Sharing out the kinetic energy in He₅H₂¹¹⁺ as a piece of the face-centred cubic lattice

Nuclei 1–7, of charges 1, 2, 2, 2, 2, 2, 1, are fixed at (0,0,1), (0,1,0), (1,0,0), (1,1,1), (1,2,0), (2,1,0) and (2,2,1), in units of 1/√2. An electron in ℝ³, at distances r₁, …, r₇ from them, has H = −½Δ − 1/r₁ − 2/r₂ − … − 2/r₆ − 1/r₇ in atomic units. How well do fragments of fewer than 7 nuclei bound its ground energy E from below?

Bounds are rounded outwards (lower ones down, upper ones up). Gaps, and the percentages of them closed, come from the printed bounds.

The point group C₂v makes the sites within {1,7} and {2,3,5,6} equivalent. The distances are
site | to 1 | to 2 | to 3 | to 4 | to 5 | to 6 | to 7
1 | 0 | 1 | 1 | 1 | 1.73 | 1.73 | 2
2 | 1 | 0 | 1 | 1 | 1 | 1.41 | 1.73
4 | 1 | 1 | 1 | 0 | 1 | 1 | 1

If H is an average of Hamiltonians with charges on fewer sites, E is at least the average of their ground energies, since H's ground state is a trial state for each of these fragments. If each fragment's weight is shared among its images under C₂v, it's enough to match the total charges 2 on {1,7}, 8 on {2,3,5,6} and 2 on {4}. Single atoms do best with charge 12 each and the weights 1/6, 2/3 and 1/6, which gives E ≥ −72. For more sites, a search with linear programs picks weights, and charges in steps of 0.5. Beyond pairs it skips some sets of sites, favouring the most spread out. Pairs are certified in spheroidal coordinates, larger fragments by Birman–Schwinger.

With nearest-neighbour pairs:
−½Δ − 6/r₁ − 6/r₄ (sites 1 apart) ≥ −24.44, weight 1/3
−½Δ − 6/r₂ − 6/r₃ (sites 1 apart) ≥ −24.44, weight 2/3
The charges add up: (1/3)(6) = 2 on {1,7}; (2/3)(12) = 8 on {2,3,5,6}; (1/3)(6) = 2 on {4}. So E ≥ −(1/3)(24.44) − (2/3)(24.44) ≥ −24.44.

With all pairs:
−½Δ − 6/r₁ − 6/r₅ (sites 1.73 apart) ≥ −21.49, weight 1/3
−½Δ − 6/r₂ − 6/r₄ (sites 1 apart) ≥ −24.44, weight 1/3
−½Δ − 6/r₂ − 6/r₆ (sites 1.41 apart) ≥ −22.31, weight 1/3
The charges add up: (1/3)(6) = 2 on {1,7}; (1/3)(6) + (1/3)(6) + (1/3)(12) = 8 on {2,3,5,6}; (1/3)(6) = 2 on {4}. So E ≥ −(1/3)(21.49) − (1/3)(24.44) − (1/3)(22.31) ≥ −22.75.

With triples:
−½Δ − 4/r₁ − 3.5/r₅ − 3.5/r₆ (sites 1.73, 1.73, 1 apart) ≥ −12.79, weight 1/2
−½Δ − 4.5/r₂ − 4/r₄ − 4.5/r₆ (sites 1, 1.41, 1 apart) ≥ −18.35, weight 1/2
The charges add up: (1/2)(4) = 2 on {1,7}; (1/2)(7) + (1/2)(9) = 8 on {2,3,5,6}; (1/2)(4) = 2 on {4}. So E ≥ −(1/2)(12.79) − (1/2)(18.35) ≥ −15.57.

With quadruples:
−½Δ − 1/r₁ − 3.5/r₂ − 3/r₄ − 3.5/r₆ (sites 1, 1, 1.73, 1, 1.41, 1 apart) ≥ −13.71, weight 4/9
−½Δ − 1.5/r₁ − 3.5/r₂ − 3/r₄ − 3.5/r₆ ≥ −14.20, weight 2/9
−½Δ − 3.5/r₁ − 3/r₂ − 3/r₅ − 3.5/r₆ (sites 1, 1.73, 1.73, 1, 1.41, 1 apart) ≥ −14.64, weight 2/9
−½Δ − 4/r₁ − 3.5/r₂ − 3.5/r₅ − 4/r₆ ≥ −17.68, weight 1/9
The charges add up: (4/9)(1) + (2/9)(1.5) + (2/9)(3.5) + (1/9)(4) = 2 on {1,7}; (4/9)(7) + (2/9)(7) + (2/9)(9.5) + (1/9)(11) = 8 on {2,3,5,6}; (4/9)(3) + (2/9)(3) = 2 on {4}. So E ≥ −(4/9)(13.71) − (2/9)(14.20) − (2/9)(14.64) − (1/9)(17.68) ≥ −14.47.

All 7 nuclei together, with 12 Sturmian shells each, give −13.038 ≤ E ≤ −13.023 in 2.5 s. Gaps are measured from −13.023.
fragments | site sets tried | lower | gap/(−E) | previous gap closed | added time
atoms | 3 | −72 | 453% | – | –
nearest-neighbour pairs | 4 | −24.44 | 88% | 81% | 0.2 s
all pairs | 7 | −22.75 | 75% | 15% | 0.4 s
triples | 7 | −15.57 | 20% | 74% | 11 s
quadruples | 7 | −14.47 | 11% | 43% | 28 s

By weight, the chosen pairs are 1.38 apart, against 1.23 over all 21 pairs. Searching again without one pair and its equivalents takes −22.75 to −23.46 for {2,6}, −23.02 for {2,4} and −22.81 for {1,5}. The pair bound lets each fragment choose its own state, with these uncertified moments:
state | ⟨−½Δ⟩ | ⟨1/r⟩ at 1,7 | ⟨1/r⟩ at 2,3,5,6 | ⟨1/r⟩ at 4
{1,5}, charges 6, 6 | 17.9 | 3.28 | 3.28 | –
{2,4}, charges 6, 6 | 16.5 | – | 3.41 | 3.41
{2,6}, charges 6, 6 | 17.6 | – | 3.33 | –
all 7 | 2.7 | 0.910 | 1.31 | 1.74
On average they pay 17.3 of kinetic energy for 40.1 of attraction, where the real state pays 2.7 for 15.7.

The nuclei repel by at least 54.77, so the −24.44 from nearest-neighbour pairs, unlike the atoms' bound, puts this geometry above −2, the energy of He⁺ and 6 distant bare nuclei.